Conditions for an energy difference from 2-RDM bounds: 6 electrons in 5 orbitals of acrylamide with its C2–C3 bond stretched to 1.70 Å

Acrylamide (C₃H₅NO, SMILES C=CC(N)=O, with its heavy atoms numbered from the left), with its C2–C3 bond stretched from 1.49 to 1.70 Å. It lies in the xy plane. Bond lengths in Å: C1–C2 1.32. We keep 6 electrons in 5 atom-centred combinations of RHF/6-31G orbitals, and freeze the other 32. They are 1 = sp(C2→C3), 2 = sp(C3→C2), 3 = p(O), 4 = pz(C1), 5 = pz(C2).

H = Σ h_pq E_pq + ½ Σ (pq|rs)(E_pq E_rs − δ_qr E_ps), where E_pq = a_p†a_q + b_p†b_q, and a and b annihilate up and down electrons. Our bounds are for this finite model, defined by these rounded integrals, with h_pq = h_qp, (pq|rs) = (qp|rs) = (rs|pq) and all others zero. All energies are in millihartree.
h11 = −2253, h22 = −2282, h33 = −2151, h44 = −1551, h55 = −2017, h12 = −346, h13 = −9, h23 = 110, h45 = −132
(11|11) = 757, (11|22) = 456, (11|33) = 232, (11|44) = 312, (11|55) = 590, (22|22) = 796, (22|33) = 348, (22|44) = 224, (22|55) = 349, (33|33) = 760, (33|44) = 174, (33|55) = 202, (44|44) = 603, (44|55) = 328, (55|55) = 608
(12|12) = 12, (13|13) = 1, (14|14) = 1, (15|15) = 61, (23|23) = 5, (24|24) = 1, (25|25) = 4, (45|45) = 6
(11|12) = 4, (11|13) = −8, (11|23) = 9, (11|45) = −19, (22|12) = 8, (22|13) = −1, (22|23) = 14, (22|45) = −2, (33|12) = −5, (33|13) = −10, (33|23) = −4, (33|45) = 1, (44|12) = −4, (44|13) = −4, (44|23) = 1, (44|45) = −15, (55|12) = −6, (55|13) = −6, (55|23) = 6, (55|45) = −15
(12|23) = 1, (12|45) = 1, (13|23) = −1, (14|15) = −5, (15|24) = 2, (15|25) = 4, (24|25) = 1

Let Δ be the energy of the lowest doublet with 5 electrons less that of the lowest singlet with 6, which is an ionization energy within these orbitals. The difference of two lower bounds only estimates Δ. A rigorous window takes each lower bound against the other state's upper bound, so its width is the sum of the two gaps. Which conditions narrow it? The variational 2-RDM (two-electron reduced density matrix) lower bound, or bootstrap, is a semidefinite program. Its unknowns are the one- and two-body moments (expectation values), and it minimizes ⟨H⟩ under conditions that the true state meets. The moments that it finds, the minimizer, need not be those of any state. They can be taken real, and averaged over spin rotations and the changes of orbitals' signs that leave H unchanged. For an open shell, averaging over rotations makes the program smaller but the bound weaker. We start with the sum rules ⟨N⟩ = 6, ⟨E_pq N⟩ = 6⟨E_pq⟩ and ⟨S²⟩ = 0 for the singlet, or ⟨N⟩ = 5, ⟨E_pq N⟩ = 5⟨E_pq⟩ and ⟨S²⟩ = ¾ for the doublet, and with ⟨O†O⟩ ≥ 0 for every O that removes two electrons (the P condition), adds two (Q) or moves one (G). At each step we try further conditions, going on to larger ones, up to a limit, if none gains much. We shortlist them by their results, and from that list keep for both states the cheapest that narrows the window at least nine tenths as much as the best. Where a cost differs between the states we give the larger.

For orbital 1, say, α1 = a1†a1, β1 = b1†b1, α1′ = 1 − α1, n1 = E11, m1 = 2 − n1, q1 = n1 − 1, S1 is its spin, and z1 and s1 project on zero and single occupation. Numbers are computed in floating point unless they are called proved. Proved bounds are rounded outwards. Unproved energies and gains can be off by 1 in their last digit, as we round them so that they add up. Working uses the printed numbers, an expectation value given without working uses the unrounded moments, and a 0 may be a small number rounded.

The upper bounds come from trial states. Their main configurations are given as the number of electrons in each orbital, with their weights rounded down.
With 6 electrons, the lowest singlet eigenvector is at −8340.709, with 11211 39.0%, 02211 13.4%, 20211 11.7%, 11202 10.2%, 11220 7.1%, 02202 4.2%.
With 5 electrons, the lowest doublet eigenvector is at −7922.715, with 11201 29.5%, 11210 23.7%, 20210 11.3%, 20201 11.1%, 02201 8.0%, 02210 5.1%.
They put Δ at 417.994.

Step 1. P, Q and G leave gaps of 1.709 and 7.419. So the difference of the two lower bounds has an error of −5.710, and the window on Δ has width 9.128.

We look at the singlet. We show a few of the moments, rounded, in units of 10⁻⁴. We mostly pick ones that differ a lot from the trial state's, or that a test below depends on.
moment | meaning | trial state | minimizer
S1·S4 | spin correlation of sp(C2→C3) and pz(C1) | −218 | −258
S1·S5 | spin correlation of sp(C2→C3) and pz(C2) | 203 | 257
S2·S4 | spin correlation of sp(C3→C2) and pz(C1) | 186 | 239
S2·S5 | spin correlation of sp(C3→C2) and pz(C2) | −199 | −240
S4·S5 | spin correlation of pz(C1) and pz(C2) | −5151 | −5186
E23 | an electron from p(O) to sp(C3→C2) | −2510 | −2516
E41E51 | electrons from sp(C2→C3) to pz(C1) and from sp(C2→C3) to pz(C2) | 18 | 146
Against the trial state, the minimizer changes the terms of H that move no electrons by −2.80. Among the others, it saves most on moving an electron from p(O) to sp(C3→C2) (−0.15), then two electrons from sp(C2→C3) to pz(C1) and pz(C2) (−0.13), then a pair from sp(C2→C3) to pz(C2) (−0.11).

To find the numbered tests, we scan thousands of simple inequalities at the minimizer, and pick a few that it breaks, favouring short ones with a large estimated gain.

Erdahl's T2 condition is ⟨O†O + OO†⟩ ≥ 0 for any sum O of products of a creator followed by two annihilators. The three-body terms cancel.
(1) This tests the amplitude for moving two electrons from sp(C3→C2) and pz(C1) to sp(C2→C3) and pz(C2) with the T2 operators u = E15a4, v = E14a5 and w = E25a5, writing (u,v) for ⟨u†v + vu†⟩.
(u,u) = ⟨½ − ½ q1q4 − ½ q1q5 + ½ q4q5 − 2 S1·S5⟩ = 5000 − ½(280) − ½(−279) + ½(−3083) − 2(257) = 2944
(v,v) = ⟨½ − ½ q1q4 − ½ q1q5 + ½ q4q5 − 2 S1·S4⟩ = 5000 − ½(280) − ½(−279) + ½(−3083) − 2(−258) = 3974
(w,w) = ⟨½ − ½ s5 − ½ q2q5⟩ = 5000 − ½(6916) − ½(262) = 1411
(u,v) = ⟨−¼ + ¼ q1q4 + ¼ q1q5 − ¼ q4q5 + S1·S4 + S1·S5 − S4·S5⟩ = −2500 + ¼(280) + ¼(−279) − ¼(−3083) + (−258) + 257 − (−5186) = 3456
(u,w) = ⟨−½ E12E54 − ½ E52E14⟩ = −½(8228) − ½(−4364) = −1932
(v,w) = ⟨½ E52E14⟩ = ½(−4364) = −2182
For O = 4u − 3v + w, (O,O) = 16(2944) + 9(3974) + 1411 − 24(3456) + 8(−1932) − 6(−2182) = −1027, which is impossible. The trial state gives 312.

We look at the doublet.
moment | meaning | trial state | minimizer
m3 | holes in p(O) | 1112 | 2512
q1 | excess electrons in sp(C2→C3) | 1470 | 1011
q4q5 | excess electrons in pz(C1) times excess electrons in pz(C2) | 0 | −476
S4·S5 | spin correlation of pz(C1) and pz(C2) | 0 | −849
E54 | an electron from pz(C1) to pz(C2) | 4957 | 5522
Against the trial state, the minimizer changes the terms of H that move no electrons by +4.74. Among the others, it saves most on moving an electron from pz(C1) to pz(C2) (−19.71).

(2) X = −q4 − q5, or 2 less the electrons in pz(C1) and pz(C2), takes integer values, so X² ≥ X.
⟨X⟩ = ⟨−q4 − q5⟩ = −(−4689) − (−3703) = 8392
⟨X²⟩ = ⟨2 − s4 − s5 + 2 q4q5⟩ = 20000 − 5124 − 5704 + 2(−476) = 8220
⟨½X(X − 1)⟩ = ½(8220) − ½(8392) = −86, which is impossible. The trial state gives 8.9.

(3) An odd number of electrons in sp(C2→C3), sp(C3→C2) and p(O) leaves a net spin. With Y = q1 + q2 − m3 + 1 and T = S1 + S2 + S3, Y + 2Tz is odd, so its square is at least 1, and averaging over rotations gives 3Y² + 4T² ≥ 3.
⟨Y²⟩ = ⟨3 + 2 q1 + 2 q2 − m3 − s1 − s2 + 2 z3 + 2 q1q2 − 2 q1m3 − 2 q2m3⟩ = 30000 + 2(1011) + 2(−106) − 2512 − 5918 − 6061 + 2(5) + 2(−3407) − 2(390) − 2(757) = 8221
⟨T²⟩ = ⟨¾ s1 + ¾ s2 + ¾ s3 + 2 S1·S2 + 2 S1·S3 + 2 S2·S3⟩ = ¾(5918) + ¾(6061) + ¾(2502) + 2(−4009) + 2(−304) + 2(−621) ≈ 993
⟨3Y² + 4T² − 3⟩ = 3(8221) + 4(993) − 30000 = −1365, which is impossible. The trial state gives 94.

T2′ extends T2 by letting each of its two squares add its own single annihilators, on any of the same orbitals, to O. Braces limit O to some orbitals. Three sets in braces give the orbitals for each of O's three factors. Doublet or quartet limits O to that spin. We can ask that a few orbitals have a positive reduced density matrix, with only the electron numbers and spins that the other orbitals can complete. Its higher moments are new unknowns, shared with any other condition on those orbitals.
A condition's cost is its number of Lagrange multipliers: one for an equation or inequality, and r(r + 1)/2 for each spin block with r rows, which makes 1000 for P, Q and G. Its gain is the rise in the bound when we add it and solve again.
To search for good orbitals for a type of condition, we estimate the gains of many choices for one state, solve with up to three of the most promising, and list the best for that state. Other candidates may just take the orbitals of a numbered test. In all we solve with 13 conditions, and list 9.
condition | cost | singlet's gain | doublet's gain | error | width
(2) alone | 1 | 0.000 | 0.727 | −4.983 | 8.401
(3) alone | 1 | 0.000 | 1.165 | −4.545 | 7.963
(3) for every choice of orbitals | 10 | 0.000 | 1.165 | −4.545 | 7.963
(2) for every choice of orbitals | 10 | 0.000 | 0.727 | −4.983 | 8.401
T2 on {1,2}†{5}{4,5} | 24 | 0.712 | 0.000 | −6.422 | 8.416
T2′ on {4,5} | 81 | 0.000 | 0.138 | −5.572 | 8.990
density matrix of {1,2,3} | 103 | 0.043 | 4.110 | −1.643 | 4.975
(1) for every choice of orbitals | 120 | 0.512 | 0.000 | −6.222 | 8.616
doublet T2 on {4,5}†{1,2}{4,5} | 136 | 0.894 | 0.490 | −6.114 | 7.744
We keep the density matrix of {1,2,3}, and the gaps become 1.666 and 3.309.

Step 2. The doublet has the larger gap.
moment | meaning | trial state | minimizer
m3 | holes in p(O) | 1112 | 1783
S4·S5 | spin correlation of pz(C1) and pz(C2) | 0 | −439
E54 | an electron from pz(C1) to pz(C2) | 4957 | 5256
E51² | a pair from sp(C2→C3) to pz(C2) | −221 | −454
E54m4 | an electron from pz(C1) to pz(C2), times holes in pz(C1) | 4957 | 5032

T1 is like T2, but for products of three annihilators. The negative eigenvalues of the whole T1 matrix, over spin orbitals, add up to −807 in those units, with most weight on products of the orbitals 125 (14%), 124 (8%), 455 (7%) and 235 (7%). Those of T2 add up to −2550, led by 4†12 (4%), 4†14 (4%), 4†45 (4%) and 1†12 (4%).

(4) This tests the amplitude for moving an electron from pz(C1) to pz(C2) with the T2 operators u = b4†a4a5 and v = b5†a4a5.
(u,u) = ⟨α4β4′α5 + α4′β4α5′⟩ = ⟨½ s4 + ⅔ S4·S5⟩ = ½(4858) + ⅔(−439) ≈ 2136
(v,v) = ⟨α4α5β5′ + α4′α5′β5⟩ = ⟨½ s5 + ⅔ S4·S5⟩ = ½(5539) + ⅔(−439) ≈ 2477
(u,v) = ⟨b5†b4 − b5†b4α4 − b5†b4α5⟩ = ⟨−½ E54n5 + ½ E54m4⟩ = −½(417) + ½(5032) = 2307.5
For O = 12u − 11v, (O,O) = 144(2136) + 121(2477) − 264(2307.5) = −1879, which is impossible. The trial state gives 3964.

We solve with 9 conditions, and list 5.
condition | cost | singlet's gain | doublet's gain | error | width
density matrix of {4,5} | 15 | 0.000 | 0.295 | −1.348 | 4.680
doublet T2 on {4,5}†{1}{4,5} | 36 | 0.440 | 0.165 | −1.918 | 4.370
T2′ on {1,2} | 81 | 0.000 | 0.000 | −1.643 | 4.975
T2′ on {4,5} | 81 | 0.000 | 0.090 | −1.553 | 4.885
T1 on {1,3}{2,3}{4,5} | 126 | 0.742 | 1.105 | −1.280 | 3.128
We keep T1 on {1,3}{2,3}{4,5}, and the gaps become 0.924 and 2.204.

Step 3. The doublet has the larger gap.
moment | meaning | trial state | minimizer
m3 | holes in p(O) | 1112 | 1583
S2·S5 | spin correlation of sp(C3→C2) and pz(C2) | −149 | −313
S4·S5 | spin correlation of pz(C1) and pz(C2) | 0 | −308
E54 | an electron from pz(C1) to pz(C2) | 4957 | 5177
E51² | a pair from sp(C2→C3) to pz(C2) | −221 | −397

We solve with 11 conditions, and list 7.
condition | cost | singlet's gain | doublet's gain | error | width
doublet T2 on {1,2,3}†{4,5}{4,5} | 78 | 0.410 | 0.016 | −1.674 | 2.702
T1 on {4}{1,5}{1,2,3,4,5} | 120 | 0.452 | 0.523 | −1.209 | 2.153
doublet T2 on {4,5}†{1,3}{4,5} | 136 | 0.003 | 0.091 | −1.192 | 3.034
T1 on {4,5}{1,2,4}{1,2,5} | 181 | 0.547 | 0.495 | −1.332 | 2.086
T1 on {1,2,4,5} | 220 | 0.553 | 0.502 | −1.331 | 2.073
density matrices of {1,4,5}, {2,4,5} and {3,4,5} | 309 | 0.694 | 1.148 | −0.826 | 1.286
T2′ on {4,5}†{1,2}{4,5} | 336 | 0.316 | 0.177 | −1.419 | 2.635
We keep the density matrices of {1,4,5}, {2,4,5} and {3,4,5}, and the gaps become 0.230 and 1.056.

Step 4. The doublet has the larger gap.
moment | meaning | trial state | minimizer
S1·S5 | spin correlation of sp(C2→C3) and pz(C2) | 160 | 238
S2·S5 | spin correlation of sp(C3→C2) and pz(C2) | −149 | −232
S4·S5 | spin correlation of pz(C1) and pz(C2) | 0 | −73
E54 | an electron from pz(C1) to pz(C2) | 4957 | 5004
E51² | a pair from sp(C2→C3) to pz(C2) | −221 | −295

We solve with 8 conditions, and list 5.
condition | cost | singlet's gain | doublet's gain | error | width
T2 on {1,2,3}†{5}{1,2} | 99 | 0.000 | 0.009 | −0.817 | 1.277
doublet T2 on {1,2,3}†{1,2}{4,5} | 300 | 0.020 | 0.017 | −0.829 | 1.249
T2 on {1,2,5}†{1,2}{1,3,5} | 681 | 0.000 | 0.031 | −0.795 | 1.255
density matrix of {1,2,3,5} | 750 | 0.171 | 0.895 | −0.102 | 0.220
all of T1 | 875 | 0.118 | 0.443 | −0.501 | 0.725
We keep the density matrix of {1,2,3,5}, and the gaps become 0.059 and 0.161.

For comparison, P, Q and G would leave 0.134 and 1.137 with all of T1 at a cost of 875, or 0.010 and 0.068 with all of T2′ at a cost of 10455.

For the member of the multiplet with Sz = S, which S₊ annihilates, instead of the average over rotations, P, Q and G alone would cost 2795 and leave an energy gap of 2.003 for the doublet.

For the conditions that we kept, the Lagrange multipliers write H as a constant plus terms with nonnegative expectation values (a sum-of-squares certificate, too long to print). Rounding them and the trial states, checking in exact arithmetic and rounding the result outwards proves −8340.768 ≤ E(singlet) ≤ −8340.709 and −7922.877 ≤ E(doublet) ≤ −7922.715.
So 417.832 ≤ Δ ≤ 418.053.